Second-order bounds on the electron repulsion of cis-HPOH⁺

HPOH⁺ is a chain H–P–O–H′ with dihedral angle τ (0° is cis), with z pointing from P to O and H in the yz plane on the +y side. It has P–H = 1.45 Å, P–O = 1.57 Å, O–H′ = 0.98 Å, ∠HPO = 100°, ∠H′OP = 126° and τ = 0°. Ĥ is the Coulomb Hamiltonian of 8 electrons (16 more are frozen) in 8 orbitals: 8a′² 9a′² 2a″² 10a′² of Hartree–Fock (RHF) in cc-pVDZ, and the span of their 4 most occupied MP2 natural virtuals. Its rounded integrals define a finite-basis problem, not the continuum one. Energies are in Eh, with totals counted from E(RHF) = −416.451 Eh. The Fock levels are 8a′ −0.982 (43% on O), 9a′ −0.846 (70% on O), 2a″ −0.836 (86% on O), 10a′ −0.705 (67% on P), 3a″ 0.009 (81% on P), 11a′ 0.062 (63% on P), 12a′ 0.285 (58% on P) and 13a′ 0.726. Percentages are uncertified weights of orbitals on atoms and, below, of vectors in excitations i → a of the RHF determinant (only the largest are listed).

ψ is the lowest of 924 ¹A′ states (in Cs), and A is the electron repulsion, Σ1/r_ij over pairs of the 8 active electrons (in Eh). Operators are projected on these states. Enclose ⟨A⟩ in ψ with a width quadratic in the error of the trial states φ: Ritz vectors in the Hartree–Fock determinant's Krylov spaces. A sharp floor under the second level may be used. Bounds are rounded outwards. Widths are taken from the printed bounds; other table entries, intermediate steps and diagnostics use unrounded values.

As exceptions, shares of the width and ratios quoted in the text come from the printed numbers. The bound s on the sine of φ's angle to ψ is rounded up.

On the ¹A′ states, verified factorizations give A₋ = 9.09 ≤ A ≤ A₊ = 17.88. The second ¹A′ level (79% 10a′ → 11a′), rounded down, is β = 0.404. A verified Cholesky factorization of Ĥ − β plus a rank-one term proves that only ψ lies below it (this step needs the whole matrix, and is not timed below). Let E and a be the means in φ, r = (Ĥ − E)φ, σ = ‖r‖ and f = (A − a)φ. By Temple and Eckart, the sine of φ's angle to ψ is at most s = σ/√(σ² + (β − E)²).

For x ⊥ φ, subtracting [Ĥ, |x⟩⟨φ| − |φ⟩⟨x|] from A leaves ⟨A⟩ unchanged since ψ is an eigenstate (the hypervirial theorem). In φ, the mean becomes a′ = a − 2⟨r, x⟩ and the spread ρ = ‖f − Kx‖, where K is Ĥ − E projected off φ. Splitting ψ along and across φ then puts ⟨A⟩ between a′ ∓ 2sρ + s²(A∓ − a′ ∓ 2σ‖x‖), and solving Kx ≈ f removes the term linear in s.

Krylov 6 has E = −0.0815 and σ = 0.01634, so s = 0.01634/√(0.01634² + 0.4855²) ≈ 0.0337. It has a = 11.1455, ‖f‖ = 1.169 and ⟨r, f⟩ = 0.00172. On f, K has mean 1.2490 and root mean square 1.3008, so the best multiple is x = (1.2490/1.3008²) f = 0.738 f, with ρ = 1.169×√(1 − (1.2490/1.3008)²) ≈ 0.33. With x minimizing ρ among m vectors f, Kf, …:
m | ms | ρ | ‖x‖ | a′ | 2sρ | lower | upper
0 | – | 1.17 | 0 | 11.1455 | 0.0787 | 11.06 | 11.24
1 | 5 | 0.326 | 0.863 | 11.1430 | 0.0220 | 11.118 | 11.173
2 | 20 | 0.179 | 0.979 | 11.1419 | 0.0120 | 11.127 | 11.162
4 | 38 | 0.0577 | 1.09 | 11.1398 | 0.00389 | 11.133 | 11.152
8 | 57 | 0.00568 | 1.12 | 11.1391 | 0.000382 | 11.136 | 11.148
16 | 84 | 6.64×10⁻⁵ | 1.12 | 11.1391 | 4.46×10⁻⁶ | 11.136 | 11.147

At m = 8 the bounds are 11.1391 − 0.000382 − 0.00113×(2.049 + 0.037) and 11.1391 + 0.000382 + 0.00113×(6.741 + 0.037). The two terms in ρ are then 6.4% of the width, against 87% at m = 0. The last x is 52% 2a″ → 3a″, 8.0% 10a′ → 11a′ and 7.9% 8a′ → 12a′, and its largest contributions to a′ − a are −0.0090 (2a″ → 3a″) and 0.0011 (9a′ → 12a′).

Diagonalization gives 11.1390824, from which these errors are counted. Each row uses the first m within 15% of its best width, and the last column divides its width by 0.173, the distance from RHF's 11.312 to the uncertified true 11.139 (A₋ or A₊ marks a bound no better than that):
φ | dimension | σ | s | error of a | of the last a′ | width at m = 0 | m used | lower | upper | relative width
RHF | 1 | 0.395 | 0.699 | 0.17 | −0.046 | 7.5 | 2 | 9.2 | 15.4 | 36
Krylov 2 | 2 | 0.147 | 0.296 | 0.050 | −0.0044 | 2.2 | 4 | 10.87 | 11.82 | 5.5
Krylov 4 | 4 | 0.0431 | 0.0885 | 0.014 | 6.8×10⁻⁵ | 0.49 | 8 | 11.121 | 11.194 | 0.42
Krylov 6 | 6 | 0.0163 | 0.0337 | 0.0064 | −8.8×10⁻⁶ | 0.18 | 8 | 11.136 | 11.148 | 0.069
Krylov 8 | 8 | 0.00554 | 0.0115 | 0.0021 | −3.5×10⁻⁶ | 0.055 | 16 | 11.1388 | 11.1400 | 0.0069
Krylov 12 | 12 | 0.000463 | 0.000953 | 4.5×10⁻⁵ | −1.3×10⁻⁸ | 0.0045 | 16 | 11.1390804 | 11.1390886 | 4.7×10⁻⁵

From Krylov 2 to Krylov 12, s falls 310-fold, the plain width 490-fold and the corrected one 120000-fold. The RHF value, 11.31181853, is first excluded by Krylov 4, and Krylov 12 proves that correlation in this space lowers ⟨A⟩ by 0.1727299 to 0.1727382 Eh.

Changing P–O from 1.57 Å, with new orbitals, Krylov 12 gives:
P–O | RHF | range | s | m | ρ | a′ | lower | upper
1.40 Å | 11.26 | [9.45, 16.3] | 0.00100 | 16 | 5.5×10⁻⁵ | 11.1095530 | 11.1095512 | 11.1095582
1.80 Å | 11.6 | [8.7, 19.2] | 0.0020 | 16 | 0.00012 | 11.382818 | 11.382807 | 11.382848
2.10 Å | 11.57 | [8.3, 19.5] | 0.0073 | 16 | 0.00052 | 11.31599 | 11.31582 | 11.31643
2.50 Å | 11.01 | [7.7, 19.8] | 0.040 | 16 | 0.0012 | 10.819 | 10.813 | 10.834

So ⟨A⟩ is higher at 1.80 Å than at any other value shown.